16 quantum particles joined as a 4 × 4 grid: bounds from springs

16 distinguishable particles of mass 1 move in the three-dimensional continuum at zero total momentum. They are bonded along 1–2, 1–5, 2–3, 2–6, 3–4, 3–7, 4–8, 5–6, 5–9, 6–7, 6–10, 7–8, 7–11, 8–12, 9–10, 9–13, 10–11, 10–14, 11–12, 11–15, 12–16, 13–14, 14–15, 15–16, and H = Σpᵢ²/2mᵢ + Σ_bonds v(r), with ħ = 1. Bound the ground-state energy E for v = −1/√r and v = r.

Bounds are rounded outwards (lower ones down, upper ones up), and the constants in their formulas in the safe direction. Percentages come from the printed numbers.

If the kinetic energy is at least Σap², with each p conjugate to its bond, then E is at least the sum of the lowest levels e(a) of ap² + v. The naive split divides each particle's 1/2m equally among its bonds. Any springs kr²/2 on the bonds give a split that wastes nothing: if their ground state has ⟨r²⟩ = (3/2)D on a bond, then a = kD²/2 and p = Σₗ⟨rₗ·r⟩pₗ/⟨r²⟩ (optimized Hall–Post). In the tables D, a and e are rounded down in turn, and sums count each bond of a row. For k = 1 the normal modes' z = ω² solve (z − 2)²(z − 4)³(z² − 4z + 2)²(z² − 8z + 8)(z² − 8z + 14)² = 0, and are 0.586, 0.586, 1.17, 2, 2, 2.59, 2.59, 3.41, 3.41, 4, 4, 4, 5.41, 5.41, 6.83, so Σω = ΣD ≈ 25.62.
bonds | naive a | D | a
1–2, 1–5, 3–4, 4–8, 9–13, 12–16, 13–14, 15–16 | 1/4 + 1/6 = 5/12 | 1.145603 | 0.656203
2–3, 5–9, 8–12, 14–15 | 1/6 + 1/6 = 1/3 | 1.093911 | 0.598320
2–6, 3–7, 5–6, 7–8, 9–10, 10–14, 11–12, 11–15 | 1/6 + 1/8 = 7/24 | 1.020331 | 0.520537
6–7, 6–10, 7–11, 10–11 | 1/8 + 1/8 = 1/4 | 0.979210 | 0.479426

For v = −1/√r, scaling gives e(a) ≥ −0.438042/a^(1/3). The best springs obey k ∝ 1/D^(5/4), solved by iteration (0.3 s) and rounded.
bond | naive e | e at k = 1 | tuned k | D | a | e
1–2 (×8) | −0.587 | −0.50409 | 0.68 | 1.3592 | 0.6281 | −0.51150
2–3 (×4) | −0.632 | −0.51985 | 0.78 | 1.2245 | 0.5847 | −0.52385
2–6 (×8) | −0.661 | −0.54455 | 0.89 | 1.1007 | 0.5391 | −0.53822
6–7 (×4) | −0.696 | −0.55969 | 1 | 1.0006 | 0.5006 | −0.55168
Summing over bonds gives E ≥ −15.296 (naive), −12.70728 (k = 1) and −12.69988 (tuned k). Parabolas α + 0.0406 kr²/2 that touch v lie above it, so envelope theory gives Σα + (3/2)Σω ≤ −17.421 + 34.583 × √0.0406, and E ≤ −10.452. A Gaussian with variances sD has ⟨H⟩ ≤ 8.6456/s − 19.799/s^(1/4), so E ≤ −12.330 at s = 2.1. Write it as exp(−ρ²/4s). Any function of this hyperradius ρ sees at most −0.76850∇² − 50.920/√ρ in 45 dimensions, the operator that reproduces those terms, so E ≤ −12.357.
Thus −12.69988 ≤ E ≤ −12.357. Relative to the best upper bound, the three splits fall short by 24%, 2.8% and 2.8%, and the envelope misses by 15%. Tuning the springs closes 2% of the gap left at k = 1.

For v = r, scaling gives e(a) ≥ 2.3381 a^(1/3). The best springs obey k ∝ 1/√D, solved by iteration (0.3 s) and rounded.
bond | naive e | e at k = 1 | tuned k | D | a | e
1–2 (×8) | 1.746 | 2.03177 | 0.91 | 1.195223 | 0.649993 | 2.02534
2–3 (×4) | 1.621 | 1.97018 | 0.93 | 1.129225 | 0.592944 | 1.96426
2–6 (×8) | 1.550 | 1.88081 | 0.97 | 1.040859 | 0.525442 | 1.88670
6–7 (×4) | 1.472 | 1.82994 | 1 | 0.985140 | 0.485250 | 1.83732
Summing over bonds gives E ≥ 38.740 (naive), 46.50112 (k = 1) and 46.50264 (tuned k). Parabolas α + 0.772 kr²/2 that touch v lie above it, so envelope theory gives Σα + (3/2)Σω ≤ 16.412 + 37.380 × √0.772, and E ≤ 49.256. A Gaussian with variances sD has ⟨H⟩ ≤ 9.3449/s + 40.100 √s, so E ≤ 46.637 at s = 0.601. Functions of its hyperradius see at most −0.83066∇² + 6.0111 ρ in 45 dimensions, so E ≤ 46.625.
Thus 46.50264 ≤ E ≤ 46.625. Relative to the best upper bound, the three splits fall short by 17%, 0.27% and 0.26%, and the envelope misses by 5.6%. Tuning the springs closes 1% of the gap left at k = 1.